Free energy of the spin-½ anisotropic XY antiferromagnet in a field on the ruby lattice with two types of bond at T = 6

The infinite ruby lattice has sites A to F in each cell (x,y). With a bare letter meaning cell 0, the bonds of type 1 are the translates of A–B, A–C, A–D(−1,0), A–E(0,−1), B–C, B–D, B–F(0,−1), C–E and C–F(−1,0); those of type 2 are the translates of D–E, D–F and E–F. Each site has Pauli matrices X, Y, Z, and H is the sum of 2 XᵢXⱼ + YᵢYⱼ over bonds of type 1, (1/2) XᵢXⱼ + (1/4) YᵢYⱼ over bonds of type 2 and −2 Zᵢ over sites. Bound f = −T ln tr e^(−H/T) per site.

Bounds are rounded outwards (lower ones down, upper ones up). Gaps and their scale Δ come from the printed numbers, and Δ is rounded up.

Cover the lattice with copies of a tile of N sites. The product of their Gibbs states gives Nf ≤ −T ln tr e^(−H_tile/T) + ⟨cut bonds⟩ (Gibbs–Bogoliubov). For a lower bound, put bonds related by H's symmetries in one class, and divide each coupling in the tile by the share of its class that the tiles keep. H is then the mean of that tiling's symmetric images, and as f is concave in H, Nf is at least the scaled tile's free energy.

The tile 1 = F(−1,0), 2 = A, 3 = B, 4 = C, 5 = D, 6 = E has the trace e^(2.36) + e^(2.26) + e^(2.08) + e^(2.07) + e^(1.81) + … ≈ 124.63, and the cut bonds average zero, so f ≤ −4.8253. Scaling 1–4, 3–5, 4–6 by 2 and 5–6 by 3 makes the trace e^(3.46) + e^(3.30) + e^(2.84) + e^(2.74) + e^(2.69) + … ≈ 218.67, so f ≥ −5.3876.

Now order the sites by y, then x, then letter. Give each a shield, a few earlier sites, and let h be its bonds to earlier sites plus its field. By strong subadditivity, f is at least the mean over sites of ⟨h⟩ − T[S(site and shield) − S(shield)]. Each term alone is at least −T ln λmax(R), where R is e^(−h/T) traced over the site.
A has the earlier neighbours D(−1,0), E(0,−1), and R has eigenvalues 2.112, 2.229, 2.588, 2.7045. Its shield then grows by F(−1,0), F(0,−1).
B has the earlier neighbours A, F(0,−1), and R has eigenvalues 2.112, 2.229, 2.588, 2.7045. Its shield then grows by F(−1,0), E(1,−1).
C has the earlier neighbours B, A, F(−1,0), and R has eigenvalues 2.244 (×2), 2.269 (×2), 2.396, 2.457, 3.330, 3.3406. Its shield then grows by E(1,−1).
D has the earlier neighbour B, and R has eigenvalues 2.244, 2.2690. Its shield then grows by E(1,−1), C, F(1,−1).
E has the earlier neighbours D, C, and R has eigenvalues 2.192, 2.220, 2.311, 2.3391. Its shield then grows by F(−1,0), F(1,−1).
F has the earlier neighbours E, D, and R has eigenvalues 2.112, 2.119, 2.141, 2.1476. Its shield then grows by F(1,−1), E(1,−1).
So −ln(2.7045 × 2.7045 × 3.3406 × 2.2690 × 2.3391 × 2.1476) gives f ≥ −5.63. The Markov entropy decomposition instead minimizes that mean over density matrices that agree wherever their images under H's symmetries overlap, with shields grown to k sites. Its gap to the best tiling's f ≤ −4.8253 is given relative to Δ = 0.871, the most that the best lower bound lets f lie below −T ln 2.
k | unknown averages | f ≥ | gap/Δ | time
1 | 80 | −5.1519 | 37% | 0.3 s
2 | 90 | −5.1135 | 33% | 0.2 s
3 | 247 | −5.0459 | 25% | 0.3 s
4 | 1106 | −5.0290 | 23% | 3 s

These are some uncertified averages in the density matrices that attain those bounds.
average | k = 1 | k = 2 | k = 4
⟨XX⟩ on A, B | −0.247 | −0.244 | −0.214
⟨YY⟩ on A, B | −0.110 | −0.110 | −0.114
⟨XX⟩ on A, D(−1,0) | −0.378 | −0.360 | −0.308
⟨YY⟩ on A, D(−1,0) | −0.144 | −0.136 | −0.140
⟨XX⟩ on D, E | −0.118 | −0.117 | −0.093
⟨YY⟩ on D, E | −0.041 | −0.041 | −0.032
⟨Z⟩ on A | 0.256 | 0.256 | 0.263
⟨Z⟩ on D | 0.277 | 0.282 | 0.285
⟨XX⟩ on D(−1,0), E(0,−1) | 0.789 | 0.325 | 0.114

With translations as the only lattice symmetry, k = 3 gives −5.0995. For comparison, the high-temperature series −T ln 2 − (373/64)T⁻¹ + (195/128)T⁻² + (125729/6144)T⁻³ is no bound. It is set beside the bounds on f here.
T | k = 3 ≥ | tiles ≤ | series
24 | −16.876 | −16.820 | −16.874
12 | −8.789 | −8.677 | −8.781
6 | −5.046 | −4.825 | −4.993
3 | −3.580 | −3.186 | −3.095
3/2 | −3.171 | −2.605 | 1.815